The order of the low levels of HeH₅⁵⁺ (line, R = 2 bohr)

Two electrons move in the continuum around fixed nuclei: H(1), He, H(2), H(3), H(4) and H(5) lie on a line in that order, with spacing R, where R = 2. In atomic units Ĥ = h₁ + h₂ + 1/r₁₂, with h = −∇²/2 − 1/r_H(1) − 2/r_He − 1/r_H(2) − 1/r_H(3) − 1/r_H(4) − 1/r_H(5). Energies omit the nuclear repulsion, 3·1/2 + 2·2/2 + 3·1/4 + 2/4 + 2·1/6 + 2/6 + 1/8 + 2/8 + 1/10 ≈ 5.892. The point group is C∞v, of whose rotations about the z axis only multiples of 45° are used to sort the states. Levels are numbered 1¹Σ⁺, 2¹Σ⁺, … in each sector. How much of their order can be proved?

Bounds are rounded outwards (lower ones down, upper ones up). Gaps come from the printed numbers.

The states of h below −1.02 are counted by the eigenvalues above 1 of its Birman–Schwinger kernel. Expanding that in 1710 Sturmians, with a bound on the rest, shows that eigenvalue number 26 is at most 0.995, so there are only 25: 11×σ + 5×π + 2×δ. Gaussian orbitals |i⟩ approximate those, and 2×π + 5×σ more allow for correlation. Bounds on their residuals prove h ≥ Σ eᵢ|i⟩⟨i| − 1.02(1 − P), where P projects on all 34. These are the main ones used below, with their radius about the centre of charge, their mean inverse distance from each kind of centre (which shows where they sit) and their e:

orbital | √⟨r²⟩ | ⟨1/r_H(1)⟩ | ⟨1/r_He⟩ | ⟨1/r_H(2)⟩ | ⟨1/r_H(3)⟩ | ⟨1/r_H(4)⟩ | ⟨1/r_H(5)⟩ | e
1σ | 2.67 | 0.50 | 1.99 | 0.52 | 0.25 | 0.17 | 0.13 | −3.567
2σ | 1.71 | 0.25 | 0.45 | 0.98 | 0.72 | 0.34 | 0.20 | −2.569
3σ | 2.93 | 0.24 | 0.33 | 0.53 | 0.68 | 0.72 | 0.33 | −2.281
4σ | 4.16 | 0.85 | 0.52 | 0.32 | 0.30 | 0.36 | 0.24 | −2.046
5σ | 3.8 | 0.37 | 0.39 | 0.42 | 0.57 | 0.53 | 0.46 | −1.913
1π | 2.9 | 0.34 | 0.58 | 0.48 | 0.29 | 0.19 | 0.14 | −1.840

Without repulsion a configuration has its bare energy, the sum of its e. A state with an electron outside P is only known to lie above −3.567 − 1.02 = −4.587, a ceiling on every bound from these orbitals. Bazley's projection restores part of the repulsion: by Cauchy–Schwarz, 1/r₁₂ is at least the operator that is (Q r₁₂ Q)⁻¹ on a set Q of configurations and 0 elsewhere, so that replacement lowers every level. Here Q holds all 1156 products, and the true Ĥ in the same space gives upper bounds (63 s). Each gap is relative to the level's distance below the one-electron ion at −3.552.

level | leading configuration (uncertified) | its bare energy | lower | upper | gap
1¹Σ⁺ | (1σ)² 85% | −3.567 − 3.567 = −7.134 | −6.135 | −6.040 | 3.8%
1³Σ⁺ | 1σ 2σ 82% | −3.567 − 2.569 = −6.136 | −5.800 | −5.780 | 0.90%
2¹Σ⁺ | 1σ 2σ 61% | −3.567 − 2.569 = −6.136 | −5.775 | −5.746 | 1.3%
2³Σ⁺ | 1σ 3σ 69% | −3.567 − 2.281 = −5.848 | −5.557 | −5.534 | 1.2%
3¹Σ⁺ | 1σ 3σ 48% | −3.567 − 2.281 = −5.848 | −5.521 | −5.486 | 1.8%
3³Σ⁺ | 1σ 5σ 41% | −3.567 − 1.913 = −5.480 | −5.277 | −5.252 | 1.5%
4¹Σ⁺ | 1σ 5σ 33% | −3.567 − 1.913 = −5.480 | −5.244 | −5.208 | 2.2%
4³Σ⁺ | 1σ 4σ 49% | −3.567 − 2.046 = −5.613 | −5.108 | −5.073 | 2.3%
5¹Σ⁺ | 1σ 4σ 46% | −3.567 − 2.046 = −5.613 | −5.040 | −4.985 | 3.8%
1³Π | 1σ 1π 68% | −3.567 − 1.840 = −5.407 | −4.981 | −4.960 | 1.5%
1¹Π | 1σ 1π 52% | −3.567 − 1.840 = −5.407 | −4.967 | −4.944 | 1.7%

The same calculation puts every other level at −4.897 or above, so exactly 5·1 + 1·2 + 4·3 + 1·6 = 25 states lie lower, counting each level's spin and spatial degeneracy. The proved order is 1¹Σ⁺ < 1³Σ⁺ < 2¹Σ⁺ < 2³Σ⁺ < 3¹Σ⁺ < 3³Σ⁺ < 4¹Σ⁺ < 4³Σ⁺ < 5¹Σ⁺ < {1³Π, 1¹Π}, with overlapping enclosures in braces.

Separate Temple–Lehmann bounds with correlated Gaussians narrow 1¹Σ⁺ to [−6.04852, −6.048223], 1³Σ⁺ to [−5.78202, −5.78072], 2¹Σ⁺ to [−5.74843, −5.74779], 3¹Σ⁺ to [−5.4910, −5.4888] and 1³Π to [−4.96466, −4.96147].

Where one configuration makes up at least half of both a triplet and a singlet of the same symmetry, the best of these enclosures test Hund's rule. The means are those of the pure configuration in each spin:

configuration | levels | ⟨r₁₂⟩ | ⟨1/r₁₂⟩ | singlet − triplet | lower level
1σ 2σ | 1³Σ⁺, 2¹Σ⁺ | 3.00, 2.87 | 0.396, 0.469 | [0.03229, 0.03423] | triplet
1σ 1π | 1³Π, 1¹Π | 2.34, 2.18 | 0.511, 0.604 | [−0.00553, 0.02066] | undecided